The best shape of cluster for the Kondo–Heisenberg model on the square lattice at n = 1/3

Spin-½ electrons move on an infinite two-dimensional lattice. Each site i also has a localized spin ½, labelled i′. The bond vectors, in the lattice basis, are (1,0), (0,1). Each site has four bonds.

  H = Σ_bonds [−t T_ij + J′ S_i′·S_j′] + Σ_sites J_K S_i·S_i′,

with T_ij = Σ_σ (c†_iσ c_jσ + h.c.), n_i = n_i↑ + n_i↓ and S_i the spin at i. Here t = 1, J′ = 1 and J_K = −8. There are n = 1/3 electrons per site, and e is the ground-state energy per site.

Which of these clusters of four sites gives the highest lower bound on e? Sites are named by position, so 10 is the site at (1,0).
  (a) 01 02 10 11
  (b) 00 01 02 11
  (c) 00 01 10 11

Bounds are rounded outwards (lower ones down, upper ones up). Gaps come from the printed numbers.

Averaging a ground state over the lattice's symmetries keeps its energy and gives equivalent terms equal means. So if a cluster operator h has the same total coefficient, for each type of term, as one cell of H − μ Σ n_i, then e − (1/3)μ = ⟨h⟩, which is at least the lowest level λ of h over all sectors of particle number and Sᶻ. Each bound has its own best μ, and a cluster's means refer to a mixture of the lowest states of h with the right density. A cell has two bonds, so with the sites numbered as listed, equal weights are:
cluster | bonds | shape | weight of a bond | of a site
(a) | 12 14 34 | path | 2/3 | 1/4
(b) | 12 23 24 | star | 2/3 | 1/4
(c) | 12 13 24 34 | 4-ring | 1/2 | 1/4

Upper bounds come from trial states. Uncorrelated sites, filled at random so as to minimize just the on-site terms, have energy −2/3. A Fermi sea among frozen local spins (hardly any net spin) gives e ≤ −1.7171. Separate strips holding 4/5 of the bonds, in matrix-product states of bond dimension 120, give e ≤ −1.7781. A gap is the distance from a lower bound to −1.7781, relative to the energy −2/3 + 1.7781 ≈ 1.1114 gained over the uncorrelated sites.

Each bound is at its best μ. N lists the particle numbers in one optimal mixture, with uncertified probabilities.
cluster | equal weights | optimized weights | gap | N | seconds
(a) | −2.7705 | −2.6151 | 75% | 1 (0.67), 2 (0.33) | 0.3
(b) | −2.6551 | −2.4839 | 64% | 1 (0.67), 2 (0.33) | 0.2
(c) | −2.6061 | −2.6061 | 75% | 1 (0.67), 2 (0.33) | 0.2

Cluster (b) is best after optimization, while with equal weights (c) is best. More bonds do not settle it: (c) has 4, against 3 in (b). Reweighting helps (b) most, by 0.1712.

The weights of (a), at μ = −4.71, round to
  h = −1.31(T_12 + T_34)/2 − 0.69 T_14 − 5.6(S_1·S_1′ + S_4·S_4′)/2 − 2.4(S_2·S_2′ + S_3·S_3′)/2 + 1.02(S_1′·S_2′ + S_3′·S_4′)/2 + 0.98 S_1′·S_4′ + 3.19(n_1 + n_4)/2 + 1.52(n_2 + n_3)/2.
With 0, 1, 2, … electrons the lowest levels are about −1.000, −1.045, −1.045, −0.65, −0.19, 1.30, 2.84, 5.55, 8.42. The proved minimum gives e ≥ −1.0451 − 4.71 × 1/3 = −2.6151.

For (b), at μ = −4.57, h is the sum over rows of the coefficient times the average of the operators.
operators | equal share | mean at equal shares (uncertified) | optimized coefficient, rounded
S_i·S_i′, total −8:
  S_1·S_1′, S_3·S_3′, S_4·S_4′ | 3/4 | 0.05 | −3.35
  S_2·S_2′ | 1/4 | 0.06 | −4.65
n_i, total 4.57:
  n_1, n_3, n_4 | 3/4 | 0.25 | 2.16
  n_2 | 1/4 | 0.59 | 2.41
The terms that leave no choice add −2(T_12 + T_23 + T_24)/3 + 2(S_1′·S_2′ + S_2′·S_3′ + S_2′·S_4′)/3.
The levels are about −0.83, −0.961, −0.960, −0.45, 0.06, 1.02, 1.99, 4.37, 8.31. The proved minimum gives e ≥ −0.9609 − 4.57 × 1/3 ≥ −2.4843. A separate certificate, not shown, has less rounded coefficients, and its own minimum over all particle numbers gives −2.4839. Equal weights let ⟨n_2⟩ exceed ⟨n_1⟩ by 0.34, and the optimum brings both to about 0.33.

The gap 0.7058 of (b) splits among the terms of H by the difference of their uncertified means:
term | coefficient per site | mean in the bound | in the best trial state | part of the gap
T_ij | −2 | 0.6135 | 0.3735 | 0.480
S_i·S_i′ | −8 | 0.0599 | 0.0662 | −0.050
S_i′·S_j′ | 2 | −0.3889 | −0.2509 | 0.276

Two shapes can share H, each adding its own λ. Pairing (b) with (a) or (c) gains nothing at this precision.

Result: −2.4839 ≤ e ≤ −1.7781, a gap of 64%. The lower bound comes from the separate certificate for cluster (b). The best mean-field energy found, −1.7171, is too high by 0.0610 to 0.7668.

With J_K and J′ tripled, the optimized bounds become (a) −5.5240, (b) −5.1166 and (c) −5.4956, so the lead is unchanged.